Cluster expansion of a lattice gas on the centred square lattice: how to share the energy among clusters

The infinite centred square lattice consists of the integer points (x, y), of type A where x + y is even and B where it is odd, with metric R² = x² + y². Each site has an occupation n = 0 or 1, and H = Σ V nᵢnⱼ + Σ W nᵢnⱼnₖ − Σ μ nᵢ, counting each pair once, with couplings labelled by symmetry class. W acts on every image of the right triangle (0,0), (1,0), (0,1) (2 per site).

class | R² | example | pairs per site
1 | 1 | (0,0) to (1,0), A–B | 2
2 | 2 | (0,0) to (1,1), A–A | 1

Bound the ground-state energy per site, E₀, for (V₁, V₂, W, μ) = (4, 3, −1, 12), (3, 2, −1, 10) and (−8, 5, 2, 12).

With spatial averages θ = ⟨n⟩, P = ⟨nᵢnⱼ⟩ and T = ⟨nᵢnⱼnₖ⟩, the energy per site is E = 2V₁P₁ + V₂P₂ + 2WT − (1/2)μθ_A − (1/2)μθ_B. If a cluster's energy ε averages to E over its symmetry images, then E₀ ≥ min ε. Equal shares divide each coefficient by the number of such terms in the cluster. Optimized shares, from a linear program, move weight between terms that are congruent under the lattice's symmetries. Consistent marginals also allow differences of congruent products that are not in H, which average to zero too. Every bound is checked exactly on all states. The clusters need not be nested, and a site's letter also stands for its value.

sites | cluster | terms in θ_A, θ_B, P₁, P₂, T | states up to symmetry
4 | a (0,0), b (1,0), c (0,1), d (1,1) | 2, 2, 4, 1, 2 | 9
9 | a (0,0), b (1,0), c (2,0), d (0,1), e (1,1), f (2,1), g (0,2), k (1,2), l (2,2) | 5, 4, 12, 4, 8 | 102
10 | a (−1,−1), b (0,−1), c (−1,0), d (0,0), e (1,0), f (0,1), g (1,1), k (2,1), l (1,2), m (2,2) | 4, 6, 12, 3, 10 | 312
13 | a (1,−1), b (0,0), c (1,0), d (2,0), e (−1,1), f (0,1), g (1,1), k (2,1), l (3,1), m (0,2), o (1,2), p (2,2), r (1,3) | 9, 4, 16, 12, 8 | 1236

The 4-site cluster can be checked by hand. The table below lists its states up to symmetry, with their sums of the terms in θ_A, θ_B, P₁, P₂, T, and their energies.
For (4, 3, −1, 12), equal shares for (θ_A, θ_B, P₁, P₂, T) are (−3, −3, 2, 3, −1), which gives ε₁ ≥ −6.
For (3, 2, −1, 10), equal shares are (−5/2, −5/2, 3/2, 2, −1), which gives ε₂ ≥ −11/2.
For (−8, 5, 2, 12), equal shares are (−3, −3, −4, 5, 2), which gives ε₃ ≥ −19.

abcd | sums of its terms | ε₁ | 2ε₂ | ε₃
0000 | 0, 0, 0, 0, 0 | 0 | 0 | 0
0001 | 1, 0, 0, 0, 0 | −3 | −5 | −3
0010 | 0, 1, 0, 0, 0 | −3 | −5 | −3
0011 | 1, 1, 1, 0, 0 | −4 | −7 | −10
0110 | 0, 2, 0, 0, 0 | −6 | −10 | −6
0111 | 1, 2, 2, 0, 1 | −6 | −11 | −15
1001 | 2, 0, 0, 1, 0 | −3 | −6 | −1
1011 | 2, 1, 2, 1, 0 | −2 | −5 | −12
1111 | 2, 2, 4, 1, 2 | −3 | −8 | −19

For (4, 3, −1, 12), take vacancies on type A and particles on type B. Its moments (θ_A, θ_B, P₁, P₂, T) are (0, 1, 0, 0, 0), so E₀ ≤ −6. The table gives a lowest state of each cluster under equal shares, and its lower bounds. Gaps, in brackets, are relative to the ordering energy (a uniformly random configuration’s energy minus this one’s), −7/2 + 6 = 5/2. Consistent marginals gain nothing over optimized shares on these clusters. An entry “same” repeats the bound to its left.

sites | lowest state | equal | optimized
4 | 0110 | −6 | same
9 | 111101111 | −97/15 (19%) | −6
10 | 1110110111 | −101/15 (29%) | −6
13 | 1010110110101 | −20/3 (27%) | −6

So E₀ = −6. On 9 sites equal shares pick 111101111, which, averaged over the cluster's symmetries, gives ⟨be⟩ = 0 but ⟨ab⟩ = 1, although these are congruent.

For (3, 2, −1, 10), take vacancies only at (0,0), with periods (2,0), (0,2) (4-site √2×√2 cell). Its moments are (1/2, 1, 1/2, 0, 1/2), so E₀ ≤ −11/2. Gaps, in brackets, are relative to the ordering energy, −13/4 + 11/2 = 9/4. Consistent marginals gain nothing over optimized shares on these clusters.

sites | lowest state | equal | optimized
4 | 0111 | −11/2 | same
9 | 111101111 | −6 (22%) | −11/2
10 | 1110110111 | −59/10 (18%) | −11/2
13 | 1010111110101 | −52/9 (12%) | −11/2

So E₀ = −11/2.

For (−8, 5, 2, 12), take the full lattice. Its moments are (1, 1, 1, 1, 1), so E₀ ≤ −19. Gaps, in brackets, are relative to the ordering energy, −33/4 + 19 = 43/4. Consistent marginals gain nothing over optimized shares on these clusters.

sites | lowest state | equal | optimized
4 | 1111 | −19 | same
9 | 111101111 | −292/15 (4.3%) | −19
10 | 1111111111 | −19 | same
13 | 1111111111111 | −19 | same

So E₀ = −19.

The linear programs for the two largest clusters took 0.1 s on 10 sites and 0.6 s on 13 sites.